The Hartree–Fock weight in HOS⁻, from energy moments

HOS⁻ lies in the yz plane, with z pointing from O to S and H on the +y side. It has O–H = 0.96 Å, O–S = 1.82 Å and ∠HOS = 100°. Ĥ is the Coulomb Hamiltonian of 14 electrons (12 more are frozen) in 9 orbitals: 6a′² 7a′² 8a′² 2a″² 9a′² 10a′² 3a″² of Hartree–Fock (RHF) in aug-cc-pVDZ, and the 2 virtual combinations closest to the STO-3G space. Its rounded integrals define a finite-basis problem, not the continuum one. Energies are in mEh, with totals counted from E(RHF) = −472.968 Eh. The Fock levels are 6a′ −1106 (77% on O), 7a′ −620 (81% on S), 8a′ −427 (71% on O), 2a″ −306 (90% on O), 9a′ −285 (63% on O), 10a′ −104 (96% on S), 3a″ −91 (89% on S), 11a′ 492 (69% on S) and 12a′ 793 (60% on H). Percentages are uncertified weights of orbitals on atoms and, below, of vectors in excitations i → a of the RHF determinant (only the largest are listed).

ψ is the lowest of 302 ¹A′ states (in Cs), with energy E₀. Bound w = |⟨Φ|ψ⟩|², for the RHF determinant Φ, from its Lanczos coefficients a_k (diagonal) and b_k, which encode its energy moments, and a sharp floor under the second level. Bounds are rounded outwards. Widths are taken from the printed bounds; other table entries, intermediate steps and diagnostics use unrounded values.

As exceptions, (V/D)², the share of the variance and the share of the slack come from the printed numbers.

The second ¹A′ level (95% 10a′ → 11a′), rounded down, is β = 194. A verified Cholesky factorization of Ĥ − β plus a rank-one term proves that only ψ lies below it (this step needs the whole matrix, and is not timed below). So w is Φ's whole weight below 194. These are the heaviest excitations in ψ, each with the norm V and mean energy D of its part of ĤΦ, and the first-order weight (V/D)² (all uncertified):
excitation | coupling V | energy D | (V/D)² | weight in ψ
9a′² → 11a′² | 123 | 974 | 0.016 | 0.013
8a′² → 12a′² | 127 | 1717 | 0.0055 | 0.0055
8a′ 9a′ → 11a′ 12a′ | 89 | 1448 | 0.0038 | 0.0022
6a′ 8a′ → 12a′² | 76 | 2398 | 0.0010 | 0.0014
7a′² → 11a′² | 72 | 1505 | 0.0023 | 0.0013

Their V² make up 57% of the variance, b₁² = 296.95². With a₁ = 0, Cantelli's inequality gives w ≥ 194²/(194² + 296.95²) ≈ 0.299. Next, a₂ = 1867.83, so the Ritz values are 933.915 ∓ √(933.915² + 296.95²) = −46.07 and 1913.90. As E₀ is below the first, averaging (Ĥ − 1913.90)² in Φ gives w ≤ (296.95² + 1913.90²)/1959.97² ≈ 0.977 (Gauss). For the other side, the pivots of the Lanczos matrix minus β start from d₁ = −194, with d₂ = 1867.83 − 194 + 296.95²/194 = 2128.4. Closing the chain with a* = β + b₂²/d₂ = 194 + 669.82²/2128.4 = 404.8 makes β an eigenvalue, with the levels −85, 194 and 2163.7 (Gauss–Radau) and the lowest eigenvector (1, −0.2864, 0.3916). No spectrum with these moments has less weight below β (Chebyshev–Markov–Stieltjes), so w ≥ 1/(1 + 0.2864² + 0.3916²) ≈ 0.809.

Repeating this for 9 steps (1 ms to find a_k and b_k), the lowest levels also enclose E₀ (Lehmann, Ritz). The last column uses the uncertified w = 0.96480:
k | a_k | b_k | d_k | a* | E₀ ≥ | E₀ ≤ | w ≥ | w ≤ | width/(1 − w)
1 | 0 | 297 | −194 | −261 | −454.6 | 0 | 0.299 | 1 | 20
2 | 1868 | 670 | 2128 | 405 | −85.1 | −46.0 | 0.809 | 0.977 | 4.8
3 | 2392 | 1053 | 1987 | 752 | −58.4 | −50.8 | 0.927 | 0.970 | 1.2
4 | 2657 | 1207 | 1905 | 959 | −53.9 | −51.8 | 0.953 | 0.967 | 0.40
5 | 2579 | 944 | 1620 | 744 | −52.72 | −52.25 | 0.9617 | 0.9655 | 0.11
6 | 2429 | 1072 | 1685 | 877 | −52.46 | −52.33 | 0.9639 | 0.9651 | 0.034
7 | 2316 | 1045 | 1440 | 952 | −52.394 | −52.355 | 0.96450 | 0.96491 | 0.012
8 | 2212 | 834 | 1261 | 746 | −52.375 | −52.364 | 0.96471 | 0.96484 | 0.0037
9 | 2189 | 1046 | 1443 | 953 | −52.3696 | −52.3663 | 0.964774 | 0.964818 | 0.0013

At k = 3, 88% of the slack is in the lower bound, whose spectrum puts 0.047 at 194. The true second level has 3.2×10⁻⁵, and the heaviest excited levels have 0.0022 at 945 (27% 9a′² → 11a′²), 0.0024 at 1518 (51% 7a′² → 11a′²) and 0.0034 at 1637 (35% 8a′² → 12a′²), uncertified. Lowering β to 71 or −3 would leave w ≥ 0.836 or 0.492. Knowing E₀ = −52.37 would give Eckart's w ≥ 194/246.37 ≈ 0.787, and Gordon's w ≤ 1/(1 + (52.37/296.95)²) ≈ 0.970, and then [0.945, 0.967] at k = 2, [0.9604, 0.9653] at k = 3 and [0.9635, 0.9650] at k = 4.

Varying ∠HOS, with new orbitals each time:
∠HOS | b₁ | a₂ | b₂ | β | w ≥ (Cantelli) | w at k = 2 | w later | heaviest excitation
90° | 300 | 1860 | 675 | 193 | 0.293 | [0.803, 0.976] | [0.9606, 0.9645] at k = 5 | 1.5% 9a′² → 11a′²
100° | 297 | 1868 | 670 | 194 | 0.299 | [0.809, 0.977] | [0.9617, 0.9655] at k = 5 | 1.3% 9a′² → 11a′²
120° | 290 | 1888 | 665 | 186 | 0.291 | [0.810, 0.978] | [0.9630, 0.9676] at k = 5 | 0.96% 9a′² → 11a′²
140° | 279 | 1918 | 657 | 163 | 0.254 | [0.796, 0.981] | [0.9673, 0.9700] at k = 6 | 0.51% 9a′² → 11a′²
160° | 265 | 1961 | 634 | 137 | 0.210 | [0.782, 0.983] | [0.9717, 0.9747] at k = 6 | 0.36% 8a′² → 11a′²